Choosing moments to bound the energy of a ring of 7 sites with bonds to first and second neighbours in the attractive Hubbard model

The seven sites have one orbital each, and the 14 bonds are 1–2–…–7, 1–3, 1–6, 1–7, 2–4, 2–7, 3–5, 4–6 and 5–7. The Hamiltonian is H = −t Σ hᵢⱼ + U Σ nᵢ↑nᵢ↓, where hᵢⱼ = Σσ (c†ᵢσ cⱼσ + h.c.) hops along a bond. Here t = 1 and U = −4, so energies are in units of t.

E₀ is the lowest energy of this finite lattice model with seven electrons. Which of 10 families of constraints raise a lower bound on it most cheaply?

Bounds are rounded outwards (lower ones down, upper ones up). Unless stated otherwise, gaps and percentages come from the printed numbers.

The one-electron levels are −4, −0.802 (twice), 0.555 (twice) and 2.247 (twice), so seven free electrons leave an open shell, with one in the two orbitals at 0.555, at a total of −10.65. With the interaction, the best determinant found gives E₀ ≤ −17.733, and a Lanczos vector of spin 1/2 over 1225 determinants gives E₀ ≤ −18.907. Their difference, 1.174, serves as the correlation energy.

A ground state chosen with total Sᶻ = ½ makes the matrix ⟨A†B⟩ positive semidefinite for A, B in any list of operators, and has ⟨A†(Σnᵢ − 7)⟩ = ⟨A†(Sᶻ − ½)⟩ = 0, so the least ⟨H⟩ under these conditions is a lower bound. The first list has 1, cᵢσ, nᵢ, nᵢ↑nᵢ↓, cᵢ↑cᵢ↓, the spins Sᵢ and their adjoints. Averaging over the 14 permutations of the sites that preserve H leaves 33 unknown moments, and the bound is −22.653, which up to rounding is the free value plus U for three pairs. No state has the optimal moments found. They make site 1 empty, single and double with probabilities p₀ = 0.429, p₁ = 0.143 and p₂ = 0.428, for which Cauchy–Schwarz limits √(⟨h₁₂⟩² + ⟨h₁₃⟩² + ⟨h₁₆⟩² + ⟨h₁₇⟩²) to √(8p₁)(√p₀ + √p₂) = 1.40, yet they have √(1.027² + 0.495² + 0.495² + 1.027²) = 1.61.

At site 1 the equations of motion are
  [c₁↑, H] = −c₂↑ − c₃↑ − c₆↑ − c₇↑ − 4n₁↓c₁↑,
  [n₁↓c₁↑, H] = −4n₁↓c₁↑ − (n₁↓c₂↑ − S⁻₁c₂↓ + c†₂↓c₁↑c₁↓) − (n₁↓c₃↑ − S⁻₁c₃↓ + c†₃↓c₁↑c₁↓) − (n₁↓c₆↑ − S⁻₁c₆↓ + c†₆↓c₁↑c₁↓) − (n₁↓c₇↑ − S⁻₁c₇↓ + c†₇↓c₁↑c₁↓).
They suggest some of these 10 candidates, each taken together with adjoints, spin-rotated images and i ↔ j:
- Hubbard operators: nᵢ↓cᵢ↑ on the 7 sites
- bond hops: c†ᵢσ cⱼσ′ on the 14 bonds
- charge-dressed electrons: nᵢcⱼ↑ on the 14 bonds
- pair-dressed holes: c†ⱼ↓cᵢ↑cᵢ↓ on the 14 bonds
- assisted hops: Σσ (nᵢ,−σ − ½)c†ᵢσ cⱼσ on the 14 bonds
- distant spin dressings: Sᶻᵢcₖ↑ + S⁻ᵢcₖ↓ on the 7 pairs i, k two bonds apart
- distant charge dressings: nᵢcₖ↑ on the 7 pairs i, k two bonds apart
- two-site density matrices: ρ ⪰ 0 on the 14 bonds
- three-site density matrices: ρ ⪰ 0 on the 28 connected triples
- stationarity conditions: ⟨[H, A†B]⟩ = 0, true of any eigenstate, for A and B of the form cᵢ↑ or nᵢ↓cᵢ↑

Each round tries every candidate left. The table gives the share of the remaining gap that it closes, and in brackets the moments that it adds. Of those that close at least 2% and a third of the round's largest share, the best per added moment is kept. A row ends when its family is kept. We stop after six rounds. Figures for sets whose bounds aren't printed use unrounded values.

candidate | round 1 | round 2 | round 3 | round 4 | round 5 | round 6
Hubbard operators | 67% (12)
bond hops | 53% (116) | 11% (112) | 13% (94) | 13% (84) | 1% (78) | 1% (52)
charge-dressed electrons | 0% (81) | 30% (87)
pair-dressed holes | 0% (78) | 22% (94) | 49% (135) | 50% (146)
assisted hops | 31% (106) | 0% (97) | 0.1% (88) | 0% (87) | 0% (77) | 0.1% (38)
distant spin dressings | 0% (33) | 9% (39) | 7% (78) | 6% (86) | 3% (113) | 5% (90)
distant charge dressings | 0% (32) | 13% (38) | 17% (28)
two-site density matrices | 27% (8) | 3% (0) | 2% (0) | 3% (0) | 0.2% (0) | 0% (0)
three-site density matrices | 55% (369) | 40% (357) | 27% (304) | 29% (295) | 7% (248)
stationarity conditions | 0% (6) | 0% (6) | 0% (6) | 0% (6) | 0% (6) | 0.2% (2)

round | added | moments | largest block | seconds for the kept set | E₀ ≥ | gap/correlation energy
1 | Hubbard operators | 45 | 11 | 0.08 | −20.152 | 106%
2 | charge-dressed electrons | 132 | 22 | 0.2 | −19.777 | 74%
3 | distant charge dressings | 160 | 25 | 0.3 | −19.626 | 61%
4 | pair-dressed holes | 306 | 39 | 0.6 | −19.266 | 31%
5 | three-site density matrices | 554 | 39 | 1.7 | −19.241 | 28%
6 | distant spin dressings | 644 | 46 | 2.7 | −19.224 | 27%

The charge-dressed electrons work together with the Hubbard operators: they raise the bound by under 0.001 in round 1, but by 0.375 in round 2. Once the Hubbard operators are in, the gain from three-site density matrices falls from 2.059 to 0.497. Leaving one family out of the final set multiplies its gap by 1.73 (Hubbard operators), 1.70 (charge-dressed electrons), 1.22 (distant charge dressings), 1.57 (pair-dressed holes), 1.10 (three-site density matrices) and 1.05 (distant spin dressings).

Here are some uncertified moments of the optima found, beside the symmetry-averaged trial state's. Spin correlations are left out where the energy needn't fix them yet.

moment | round 1 | round 2 | round 6 | trial state
⟨n₁↑n₁↓⟩ | 0.377 | 0.371 | 0.356 | 0.340
⟨h₁₂⟩ | 0.798 | 0.765 | 0.811 | 0.863
⟨h₁₃⟩ | 0.571 | 0.576 | 0.512 | 0.478
⟨S₁·S₂⟩ | – | – | −0.040 | −0.042
⟨S₁·S₃⟩ | – | – | −0.010 | −0.017

The mean occupations per one-electron orbital, each rounded on its own, are:

level | round 1 | round 2 | round 6 | trial state
−4.000 | 1.984 | 1.969 | 1.945 | 1.936
−0.802 | 1.718 | 1.683 | 1.732 | 1.798
0.555 | 0.722 | 0.753 | 0.673 | 0.611
2.247 | 0.068 | 0.080 | 0.122 | 0.124

With the multipliers checked in interval arithmetic, the families kept give −19.224 ≤ E₀ ≤ −18.907. For other values of U, here is the bracket with the first list and Hubbard operators, and the share of it that one more family closes.

U | −8 | −2 | 1 | 2 | 4 | 8 | 16
E₀ ≤ | −29.241 | −14.443 | −9.029 | −7.586 | −5.255 | −2.926 | −1.634
E₀ ≥ | −31.146 | −15.058 | −9.291 | −8.248 | −6.671 | −4.721 | −2.848
bond hops | 2% | 27% | 42% | 21% | 5% | 3% | 2%
charge-dressed electrons | 25% | 40% | 27% | 18% | 10% | 9% | 8%
pair-dressed holes | 19% | 31% | 32% | 12% | 5% | 3% | 3%
assisted hops | 0% | 0% | 0% | 0% | 0.3% | 2% | 7%
distant spin dressings | 7% | 11% | 18% | 16% | 18% | 16% | 11%
distant charge dressings | 14% | 12% | 7% | 5% | 3% | 1% | 0.3%
two-site density matrices | 3% | 4% | 6% | 6% | 3% | 4% | 6%
three-site density matrices | 37% | 44% | 44% | 43% | 35% | 34% | 42%
stationarity conditions | 0% | 0% | 0% | 0% | 0% | 0% | 0%